Chiral XY chain in the potential (1 − cos x) + 0.1(1 − cos 3x)

An infinite classical chain has planar spins at angles xᵢ, and H = Σ [W(xᵢ₊₁ − xᵢ) + V(xᵢ)], with W(d) = 1 − cos(d − a) and V(x) = (1 − cos x) + 0.1(1 − cos 3x). Bound the least energy per site, E₀, over all configurations and mean twists, for a = 30°, 75°, 95°, 110°, 150° and 170°.

Bounds are rounded outwards (lower ones down, upper ones up). Gaps come from the printed bounds.

Give the link from x to y the energy W(y − x) + (V(x) + V(y))/2 + u(y) − u(x). For any bounded u the last two terms telescope, so the cheapest link bounds E₀ from below. The symmetry (x, y) → (−y, −x) allows an odd u, so take u = Σ bₘ sin mx, with m = 1 to n. A linear program chooses the bₘ, and interval arithmetic on a refined grid, with a bound on the curvature between its points, proves each minimum. By periodicity only |y − x − a| ≤ π matters.

For a = 30°, the trial state, from a search of periodic ones, has every x = 0°. It gives E₀ ≤ 0.13398. With u = 0 a cheapest link runs from about −10° to 10°, and changes sin x by 0.35, which a chain cannot do on average. Percentages are relative to the upper bound.

n | bₘ | lower bound | gap
0 | – | 0.0437 | 67%
1 | 0.5 | 0.13397 | 0.0075%

For a = 75°, the trial state has every x = 0°. It gives E₀ ≤ 0.74119, while states with mean steps of 51.4° and 60° lie 12% and 14% higher (such comparisons use unrounded energies, and omit rivals with periods over 7 sites, which can lie closer or slightly lower). With u = 0 a cheapest link runs from about −27° to 27°, and changes sin x by 0.91.

n | bₘ | lower bound | gap
0 | – | 0.259 | 65%
1 | 0.64 | 0.6769 | 8.7%
2 | 0.716, 0.123 | 0.74112 | 0.0094%

For a = 95°, the trial state takes x = −22.4°, 22.4°, 110.9°, 249.1° and repeats 360° further on, a mean step of 90°. It gives E₀ ≤ 0.91324, while states with mean steps of 72° and 102.9° lie 2.5% and 4.1% higher. With u = 0 a cheapest link runs from about −35° to 35°, and changes sin x by 1.1.

n | bₘ | lower bound | gap
0 | – | 0.400 | 56%
1 | 0.43 | 0.8233 | 9.8%
2 | 0.4327, 0.0620 | 0.91224 | 0.11%

For a = 110°, the trial state takes x = 104.5°, 255.5°, 360° and repeats 360° further on, a mean step of 120°. It gives E₀ ≤ 0.93920, while states with mean steps of 102.9° and 90° lie 0.93% and 2.3% higher. With u = 0 a cheapest link runs from about −41° to 41°, and changes sin x by 1.3.

n | bₘ | lower bound | gap
0 | – | 0.516 | 45%
1 | 0.314 | 0.8992 | 4.3%
2 | 0.317, 0.023 | 0.9220 | 1.8%
3 | 0.3116, 0.0382, −0.0196 | 0.9276 | 1.2%
5 | not listed | 0.93792 | 0.14%

For a = 150°, the trial state takes x = −0.5°, 121.5°, 295.6°, 420.4°, 596.4° and repeats 720° further on, a mean step of 144°. It gives E₀ ≤ 1.01163, while states with mean steps of 154.3° and 120° lie 0.45% and 4.2% higher. With u = 0 a cheapest link runs from about −102° to 26°, and changes sin x by 1.4. A step is skipped if the linear program's unrounded optimum gains under 0.1% on the step before.

n | bₘ | lower bound | gap
0 | – | 0.787 | 22%
1 | 0.13 | 0.9563 | 5.5%
2 | – | gains under 0.1% | –
3 | 0.143, −0.011, 0.029 | 0.9816 | 3.0%
5 | not listed | 1.00545 | 0.61%
8 | not listed | 1.01107 | 0.055%

For a = 170°, the trial state takes x = −34.8°, 119.3° and repeats 360° further on, a mean step of 180°. It gives E₀ ≤ 1.01070, while states with mean steps of 154.3° and 144° lie 3.8% and 8.8% higher. With u = 0 a cheapest link runs from about −114° to 32°, and changes sin x by 1.4.

n | bₘ | lower bound | gap
0 | – | 0.9234 | 8.6%
1 | 0.051 | 0.9930 | 1.8%
2 | 0.0532, −0.0288 | 0.9955 | 1.5%
3 | – | gains under 0.1% | –
5 | not listed | 1.01027 | 0.043%

The lower bounds took 5 s.